Classical Heisenberg spins on the chain, with J₁, J₂, J₃, J₅ and J₆

The infinite chain has a site at every integer x, and R is the distance between two sites. Each site has a classical unit vector S in three dimensions, and H = Σ J Sᵢ·Sⱼ, counting each pair once, with couplings labelled by symmetry class.

class | R² | example | pairs per site
1 | 1 | 0 to 1 | 1
2 | 4 | 0 to 2 | 1
3 | 9 | 0 to 3 | 1
5 | 25 | −4 to 1 | 1
6 | 36 | −4 to 2 | 1

Bound the ground-state energy per site, E₀, for (J₁, J₂, J₃, J₅, J₆) = (−3, 1, 1, −1, 1), (12, −3, −5, 3, −3), (8, 2, 2, 1, −1) and (6, 1, −4, −3, 4).

Decimal bounds are rounded outwards (lower ones down, upper ones up). The field that saturates the spins is rounded up, and gaps come from the printed bounds.

The Luttinger–Tisza method relaxes |S| = 1 on every site to ⟨|S|²⟩ = 1 on average. The energy is then a quadratic form in Fourier modes, so E₀ ≥ min λ(k), where λ is Λ = ½ Σ J e^(ik·r), summed over the separations r. Here k·r = ux.
Λ = J₁ cos u + J₂ cos 2u + J₃ cos 3u + J₅ cos 5u + J₆ cos 6u

Symmetric points of the zone give:
k₁ = 0°: J₁ + J₂ + J₃ + J₅ + J₆
k₂ = 180°: J₂ + J₆ − J₁ − J₃ − J₅

For (−3, 1, 1, −1, 1), in terms of each class's mean C = ⟨Sᵢ·Sⱼ⟩, the energy per site is E = −3C₁ + C₂ + C₃ − C₅ + C₆ ≥ −7. A squared sum of the spins a, b, c, … of a cluster is never negative, and averaging it over the cluster's symmetry images constrains these means. Brackets give the classes of its pairs. Elaborate squares can do better than simple ones, but are listed only where they match the best bound from λ.
On the straight row a at −3, b at 0, c at 2, d at 3 [cd in class 1; bc in 2; ab, bd in 3; ac in 5; ad in 6], L₁ = ⟨|2a + b − c + d|²⟩ = 7 − 2C₁ − 2C₂ + 6C₃ − 4C₅ + 4C₆ ≥ 0.
On the straight row a at 0, b at 1, c at 2 [ab, bc in 1; ac in 2], L₂ = ⟨|a − b + c|²⟩ = 3 − 4C₁ + 2C₂ ≥ 0.
On the straight row a at −1, b at 0, c at 1, d at 2 [ab, bc, cd in 1; ac, bd in 2; ad in 3], ⟨|b + d − a − c|²⟩ = 4 − 6C₁ + 4C₂ − 2C₃, so L₃ = 2 − 3C₁ + 2C₂ − C₃ ≥ 0. So E + 7/2 = (1/4)L₁ + (1/4)L₂ + (1/2)L₃ ≥ 0.
In floating point, λ = −1, 5 at the symmetric points. Along k = q, with t = cos q, λ = 32t⁶ − 16t⁵ − 48t⁴ + 24t³ + 20t² − 11t − 2, which is least at t = 0.2405. The least found is −3.3221, at k = 76.1°. A grid of N steps along each reciprocal period misses at most B(2π/N)²/8, where B sums bounds on Λ's second derivatives in those phases. With B = 77, the grids N = 8, 64, 8192 (refined only where needed, in interval arithmetic) have the least λ = −2.1213, −3.2789, −3.3221, and so prove E₀ ≥ −8.1, −3.372, −3.3222.
Coplanar spins at azimuth k·r on the site at r, with k = 76.1°, all at polar angle 90° (as whenever none is given), have C = (0.24023, −0.88458, −0.66523, 0.93667, −0.11494) and E ≤ −3.3221. So −3.3222 ≤ E₀ ≤ −3.3221. Relative to the size of the upper bound, the gaps were 111% (bonds), 5.4% (squares) and 0.0030% (Luttinger–Tisza, all from the grid and rounding). The lower bound used only ⟨|S|²⟩ = 1, so it holds for every mode. The uniform mode has eigenvalue −1, so at magnetization M, E ≥ −3.3222 + 2.3222M², and a field h ≥ 4.65, which adds −hM, saturates the spins.

For (12, −3, −5, 3, −3), E = 12C₁ − 3C₂ − 5C₃ + 3C₅ − 3C₆ ≥ −26.
On the sites of L₂, ⟨|a + 2b + c|²⟩ = 6 + 8C₁ + 2C₂, so L₄ = 3 + 4C₁ + C₂ ≥ 0.
On the straight row a at −2, b at 0, c at 1, d at 3 [bc in 1; ab, cd in 2; ac, bd in 3; ad in 5], ⟨|b + c − a − d|²⟩ = 4 + 2C₁ − 4C₂ − 4C₃ + 2C₅, so L₅ = 2 + C₁ − 2C₂ − 2C₃ + C₅ ≥ 0. So E + 16 = 2L₄ + (5/2)L₅ + (3/2)(1 + C₁) + (1/2)(1 + C₅) + 3(1 − C₆) ≥ 0.
Here λ = 4, −16 at the symmetric points. The least found is −16, at k₂.
Collinear spins with k = 180° have C = (−1, 1, −1, −1, 1) and E = −16. So E₀ = −16. The gaps were 63% (bonds) and 0 (squares).

For (8, 2, 2, 1, −1), E = 8C₁ + 2C₂ + 2C₃ + C₅ − C₆ ≥ −14. Better, E + 10 = 2L₄ + 2(1 + C₃) + (1 + C₅) + (1 − C₆) ≥ 0.
Here λ = 12, −10 at the symmetric points. The least found is −10, at k₂.
Collinear spins with k = 180° have C = (−1, 1, −1, −1, 1) and E = −10. So E₀ = −10. The gaps were 40% (bonds) and 0 (squares).

For (6, 1, −4, −3, 4), E = 6C₁ + C₂ − 4C₃ − 3C₅ + 4C₆ ≥ −18.
On the sites of L₁, L₆ = ⟨|a − b + c + 2d|²⟩ = 7 + 4C₁ − 2C₂ − 6C₃ + 2C₅ + 4C₆ ≥ 0.
On the sites of L₁, L₇ = ⟨|2a − b − c + d|²⟩ = 7 − 2C₁ + 2C₂ − 6C₃ − 4C₅ + 4C₆ ≥ 0.
On the straight row −5, 0, 1 [bc in 1; ab in 5; ac in 6], ⟨|2a − b + c|²⟩ = 6 − 2C₁ − 4C₅ + 4C₆, so L₈ = 3 − C₁ − 2C₅ + 2C₆ ≥ 0. So E + 406/33 = (15/11)L₄ + (14/33)L₆ + (8/33)L₇ + (2/3)L₈ + (17/11)(1 − C₅) ≥ 0.
Here λ = 4, 6 at the symmetric points. Along k = q, with t = cos q, λ = 128t⁶ − 48t⁵ − 192t⁴ + 44t³ + 74t² + 3t − 5, which is least at t = −0.8209. The least found is −12.0619, at k = 145.2°. With B = 265, the grids N = 8, 64, 8192 have the least λ = −9.1924, −12.0244, −12.0619, and so prove E₀ ≥ −29.7, −12.35, −12.0620.
Coplanar spins with k = 145.2° have C = (−0.82115, 0.34857, 0.24869, 0.99452, −0.87631) and E ≤ −12.0618. So −12.0620 ≤ E₀ ≤ −12.0618. The gaps were 49% (bonds), 2.0% (squares) and 0.0017% (Luttinger–Tisza, all from the grid and rounding).